Replacing the long-range repulsion in a C₁₂H₁₂ non-Kekulé diradical with one square by a short-range lower bound

The molecule is C₁₂H₁₂, with the SMILES [CH2]C=CC(=CC([CH2])=C)C1=CC=C1. Its 12 carbons, numbered in that order, have one π orbital each, and the 12 bonds are 1–2–…–7, 9–10–11–12, 4–9, 6–8 and 9–12. The Hamiltonian is H = −t Σ hᵢⱼ + U Σ nᵢ↑nᵢ↓ + Σ Vᵢⱼ(nᵢ − 1)(nⱼ − 1), where hᵢⱼ = Σσ (c†ᵢσ cⱼσ + h.c.) hops along a bond. Here t = 2.4 eV and U = 8 eV. The geometry is idealized as flat, with bonds of 1.4 Å, regular rings, radial bonds from the rings and 120° angles in the chains; 1–2–3–4, 2–3–4–5, 9–4–5–6, 3–4–9–10 and 4–5–6–8 are trans. The last sum has each pair of atoms once. At r Å apart, Vᵢⱼ is the screened form U/(2√(1 + 0.6117r²)) rounded to 0.01 eV, which at the shortest distances gives 2.70 eV at 1.40 Å, 2.17 eV at 1.98 Å and 1.87 eV at 2.42 Å.

E₀ is the lowest energy of this finite Pariser–Parr–Pople model with 12 π electrons. How much of the repulsion can a short-range model keep, while staying below it as an operator?

Bounds are rounded outwards (lower ones down, upper ones up), and the uniform repulsion W is rounded down. Errors come from the printed numbers.

Up to one-body terms the repulsion is ½Σᵢⱼ Vᵢⱼnᵢnⱼ, with Vᵢᵢ = U. Some of its rows are:
atom 1: 8.00, 2.70, 1.87, 1.31, 1.02, 0.98, 1.16, 0.78, 1.16, 0.90, 0.91, 1.20
atom 2: 2.70, 8.00, 2.70, 1.87, 1.31, 1.16, 1.31, 0.89, 1.66, 1.17, 1.18, 1.67
atom 3: 1.87, 2.70, 8.00, 2.70, 1.87, 1.66, 1.87, 1.16, 1.87, 1.28, 1.15, 1.53
atom 4: 1.31, 1.87, 2.70, 8.00, 2.70, 1.87, 1.66, 1.31, 2.70, 1.77, 1.42, 1.77
atom 5: 1.02, 1.31, 1.87, 2.70, 8.00, 2.70, 1.87, 1.87, 1.87, 1.53, 1.15, 1.28
atom 6: 0.98, 1.16, 1.66, 1.87, 2.70, 8.00, 2.70, 2.70, 1.31, 1.09, 0.89, 0.99

Put xᵢ = nᵢ − 1, so that Σxᵢ = 0; all eigenvalues below are on such neutral vectors. If V − W is positive semidefinite on them, dropping ½x·(V − W)x can only lower the energy. This is Onsager's argument, and it leaves the repulsion W and a one-body potential. The simpler model's ground state, tried in the full H, also gives an upper bound. A uniform on-site W can be as large as V's least eigenvalue, 4.605 eV, whose charge pattern is (0.03, −0.11, 0.27, −0.55, 0.30, −0.20, 0.04, 0.05, 0.53, −0.30, 0.21, −0.27). With W = 4.6 eV, the dropped term's mean in H's numerical ground state is spread over V's eigenvectors as follows.

eigenvalue v | ⟨x²⟩ along it | ½(v − 4.6)⟨x²⟩
4.605 | 0.4969 | 0.001
4.789 | 0.4619 | 0.044
4.833 | 0.4609 | 0.054
5.115 | 0.4304 | 0.111
5.548 | 0.2892 | 0.137
5.663 | 0.2662 | 0.141
5.872 | 0.2573 | 0.164
6.163 | 0.2146 | 0.168
7.435 | 0.1653 | 0.234
9.348 | 0.0586 | 0.139
11.043 | 0.0395 | 0.127

A small semidefinite program then chooses, for each of three ranges, a W that is positive semidefinite on neutral vectors and makes that mean nearly least, and V − W ⪰ 0 is checked exactly after rounding. The longest-ranged W is not shown. The table has each entry where some W isn't 0.

atom or pair | V | W on-site | W up to one bond
1 | 8.00 | 5.48 | 6.54
2 | 8.00 | 4.56 | 5.69
3 | 8.00 | 4.81 | 5.04
4 | 8.00 | 4.34 | 5.36
5 | 8.00 | 5.15 | 5.69
6 | 8.00 | 4.11 | 5.37
7 | 8.00 | 5.63 | 5.89
8 | 8.00 | 6.17 | 5.78
9 | 8.00 | 4.42 | 5.02
10 | 8.00 | 4.58 | 5.54
11 | 8.00 | 4.92 | 6.12
12 | 8.00 | 4.74 | 5.64
1–2 | 2.70 | 0 | 0.96
2–3 | 2.70 | 0 | 0.35
3–4 | 2.70 | 0 | 0.30
4–5 | 2.70 | 0 | 0.51
4–9 | 2.70 | 0 | 0.35
5–6 | 2.70 | 0 | 0.46
6–7 | 2.70 | 0 | 0.52
6–8 | 2.70 | 0 | 0.42
9–10 | 2.70 | 0 | 0.12
9–12 | 2.70 | 0 | 0.28
10–11 | 2.70 | 0 | 0.63
11–12 | 2.70 | 0 | 0.69

Each interacting model's energy is certified by Barta's inequality in Lieb's cone of spin-reflection-positive states, in about 8.8 s. The best determinant found, with Sᶻ = 1, gives −19.322 eV, which is 1.392 eV above the last row's upper bound. Errors are measured from that bound, as shares of this correlation energy.

W | largest eigenvalue of V − W | dropped term's mean in H's state | Σ⟨nᵢ↑nᵢ↓⟩ in the simpler model | E₀ ≥ | E₀ ≤ | lower bound's error
none (Hartree) | 11.04 | 8.544 | degenerate | −31.935 | – | 806%
uniform on-site | 6.44 | 1.320 | 1.73 | −22.139 | −20.598 | 102%
on-site | 6.16 | 1.000 | 1.69 | −21.790 | −20.631 | 77%
up to one bond | 4.60 | 0.438 | 1.62 | −21.172 | −20.694 | 33%
up to two bonds | 1.90 | 0.246 | 1.60 | −20.966 | −20.709 | 18%
all of V | 0.00 | 0.000 | 1.57 | −20.715 | −20.714 | –

Cutting V off in the fluctuations x, while keeping the one-body potential, isn't safe. Taking U alone or U and the bonds' Vᵢⱼ as W leaves least eigenvalues of −3.40 and −4.05 eV in V − W, and gives energies of about −17.159 and −20.433 eV, both above E₀.